A band-filling lower bound for the Kondo lattice model on the simple cubic lattice at n = 7/8

Spin-½ electrons move on an infinite three-dimensional lattice. Each site i also has a localized spin ½, labelled i′. The bond vectors, in the lattice basis, are (1,0,0), (0,1,0), (0,0,1). Each site has six bonds.

  H = −Σ_bonds t T_ij + Σ_sites J_K S_i·S_i′,

with T_ij = Σ_σ (c†_iσ c_jσ + h.c.), n_i = n_i↑ + n_i↓ and S_i the spin at i. Here t = 1 and J_K = 6. There are n = 7/8 electrons per site, and e is the ground-state energy per site. How well does Pauli's principle for composite fermions bound e?

Bounds are rounded outwards (lower ones down, upper ones up). Gaps and percentages come from the printed numbers.

All sites are equivalent, so a ground state averaged over lattice symmetries and spin rotations has ⟨n_iσ⟩ = 7/16. Let F_i = (S_i′·σ)c_i, with σ the Pauli matrices, and y = S_i·S_i′. Summed over spin, c†F = 2y and F†F = (3/4)n_i − 2y. The mean anticommutators are 1 for c and 3/4 − 2⟨y⟩ for F, with no cross term, and ⟨y⟩ ≥ −21/32 makes the latter at most 33/16. For any μ and λ, H − (μ − 3λ/4)N is a quadratic form in (c, F), and each level ε of the hopping matrix gives it the block [[ε − μ, 1.5 + λ/2], [1.5 + λ/2, λ]]. Since 0 ≤ A†A ≤ {A, A†} for any sum A of these operators, the matching block of occupations lies between 0 and diag(1, 33/16). Its least energy f is the sum of the negative eigenvalues of that diagonal matrix times the form's block. They solve E² − τE + D = 0, with τ the product's trace and D its determinant. With both spins,
  e ≥ 0.875μ − (21/32)λ + 2 avg f(ε),
where avg is the mean over the levels.

The band is ε = −2 cos k₁ − 2 cos k₂ − 2 cos k₃. Let w sum the products of t over the walks of j steps from the origin to each site. By j:
    1: 1 on (−1,0,0), (0,−1,0), (0,0,−1), (0,0,1), (0,1,0), (1,0,0). Σw² = 6.
    2: 6 on (0,0,0); 2 on (−1,−1,0), (−1,0,−1), (−1,0,1), (−1,1,0), (0,−1,−1), (0,−1,1), (0,1,−1), (0,1,1), (1,−1,0), (1,0,−1), (1,0,1), (1,1,0); 1 on (−2,0,0), (0,−2,0), (0,0,−2), (0,0,2), (0,2,0), (2,0,0). Σw² = 90.
    3: 15 on 6 sites; 6 on 8 sites; 3 on 24 sites; 1 on 6 sites. Σw² = 1860.
    4: 90 on (0,0,0); 48 on 12 sites; 28 on 6 sites; 12 on 24 sites; 6 on 12 sites; 4 on 24 sites; 1 on 6 sites. Σw² = 44730.
    5: 310 on 6 sites; 180 on 8 sites; 110 on 24 sites; 45 on 6 sites; 30 on 24 sites; 20 on 24 sites; 10 on 24 sites; 5 on 24 sites; 1 on 6 sites. Σw² = 1172556.
    6: 1860 on (0,0,0); 1200 on 12 sites; 795 on 6 sites; 480 on 24 sites; 300 on 12 sites; 210 on 24 sites; 90 on 8 sites; 66 on 6 sites; 60 on 48 sites; 30 on 24 sites; 20 on 12 sites; 15 on 24 sites; 6 on 24 sites; 1 on 6 sites. Σw² = 32496156.
The moment M_j = avg ε^j is (−1)^j w at the start, and M_2j = Σw². So M_2 = 6, M_4 = 90, M_6 = 1860 and M_8 = 44730, and odd ones vanish.

A site's |t| add up to 6, so x = ε/6 lies in [−1, 1], and any polynomial p(x) ≤ f there gives a bound. It suffices that p ≤ 0, p ≤ τ and p² − τp + D ≥ 0, which exact root isolation confirms. The mean of x^j is M_j/6^j, shown rounded where it is long.
  μ = −1.9, λ = 0.6: τ = ε + 3.1375, D = 1.2375ε − 4.33125, p = −1.667x² + 2.632x − 1.04, and −329/160 + 2(−1.04 − 1.667 × 1/6) gives e ≥ −4.6920.
  μ = −1.9, λ = 0.6: τ = ε + 3.1375, D = 1.2375ε − 4.33125, p = 0.12x⁴ − 0.075x³ − 1.696x² + 2.643x − 1.041, and −329/160 + 2(−1.041 − 1.696 × 1/6 + 0.12 × 5/72) gives e ≥ −4.6870.
  μ = −1.8, λ = 0.6: τ = ε + 3.0375, D = 1.2375ε − 4.455, p = −0.299x⁶ − 0.385x⁵ + 0.301x⁴ + 0.172x³ − 1.69x² + 2.679x − 1.083, and −63/32 + 2(−1.083 − 1.69 × 1/6 + 0.301 × 5/72 − 0.299 × 0.039866) gives e ≥ −4.6802.
For the last, with each entry rounded from its exact value:
ε | τ | D | roots | f | p
−6 | −2.963 | −11.880 | −5.233, 2.270 | −5.233 | −5.237
−4.5 | −1.463 | −10.024 | −3.981, 2.518 | −3.981 | −3.982
−3 | 0.038 | −8.168 | −2.839, 2.877 | −2.839 | −2.840
−1.5 | 1.538 | −6.311 | −1.858, 3.396 | −1.858 | −1.860
0 | 3.038 | −4.455 | −1.082, 4.119 | −1.082 | −1.083
1.5 | 4.538 | −2.599 | −0.514, 5.052 | −0.514 | −0.515
3 | 6.038 | −0.743 | −0.121, 6.158 | −0.121 | −0.142
4.5 | 7.538 | 1.114 | 0.151, 7.387 | 0 | −0.001
6 | 9.038 | 2.970 | 0.342, 8.696 | 0 | −0.305

Upper bounds come from trial states. Uncorrelated sites, filled at random so as to minimize just the on-site terms, have energy −3.9375. A Fermi sea among frozen local spins (hardly any net spin) gives e ≤ −2.4557. Separate rods holding 1/2 of the bonds, in matrix-product states of bond dimension 120, give e ≤ −4.2597. A gap is the distance from a lower bound to −4.2597, relative to the energy −3.9375 + 4.2597 = 0.3222 gained over the uncorrelated sites.

Higher degrees use longer walks:
highest degree allowed | μ | λ | lower bound | gap | seconds
2 | −1.9 | 0.6 | −4.6920 | 134% | 0.2
4 | −1.9 | 0.6 | −4.6870 | 133% | 0.2
6 | −1.8 | 0.6 | −4.6802 | 131% | 0.2
8 | −1.88 | 0.63 | −4.6731 | 128% | 0.2
12 | −1.9 | 0.64 | −4.6689 | 127% | 0.4
16 | −1.95 | 0.67 | −4.6670 | 126% | 0.5
24 | −1.94 | 0.66 | −4.6652 | 126% | 0.8

Bounding the two parts of H separately gives −1.9984 for the free band (at degree 24) and −3.9375 for the on-site term, or −5.9359 together, a gap of 520%. The table's last row closes 76% of that. With λ = 0, which leaves out the identity for F†F, degree 24 gives −4.8637 in place of −4.6652.

Anderson's bound instead spreads one cell of H − μN over equivalent terms of an operator h on the sites 000 001 010 100, numbered from 1, and takes its lowest level over all particle numbers. Sites are named by position, so 100 is the site at (1,0,0). The best weights, at μ = −1.84, round to
  h = −3(T_12 + T_13 + T_14)/3 + 5.3 S_1·S_1′ + 0.7(S_2·S_2′ + S_3·S_3′ + S_4·S_4′)/3 + 1.39 n_1 + 0.45(n_2 + n_3 + n_4)/3.
With 0, 1, 2, … electrons the lowest levels are about 0.00, −3.42, −3.499, −3.510, −3.510, −3.19, −2.87, −2.21, 3.68. The proved minimum gives e ≥ −3.5096 − 1.84 × 0.875 = −5.1196.
Below, J_K varies, and new upper bounds are from mean-field states or uncorrelated sites.
J_K | separate parts | degree 24 | cluster | upper bound
1.5 | −2.9827 | −2.3236 | −3.5114 | −2.0136
3 | −3.9671 | −2.9885 | −3.8039 | −2.1181
6 | −5.9359 | −4.6652 | −5.1196 | −4.2597
12 | −9.8734 | −8.4163 | −8.7479 | −7.8750
24 | −17.7484 | −16.1982 | −16.4003 | −15.7500
The cluster never beats the degree-24 bound here.

Result: −4.6652 ≤ e ≤ −4.2597, a gap of 126%. The lower bound comes from band filling at degree 24, by a separate certificate that is not shown.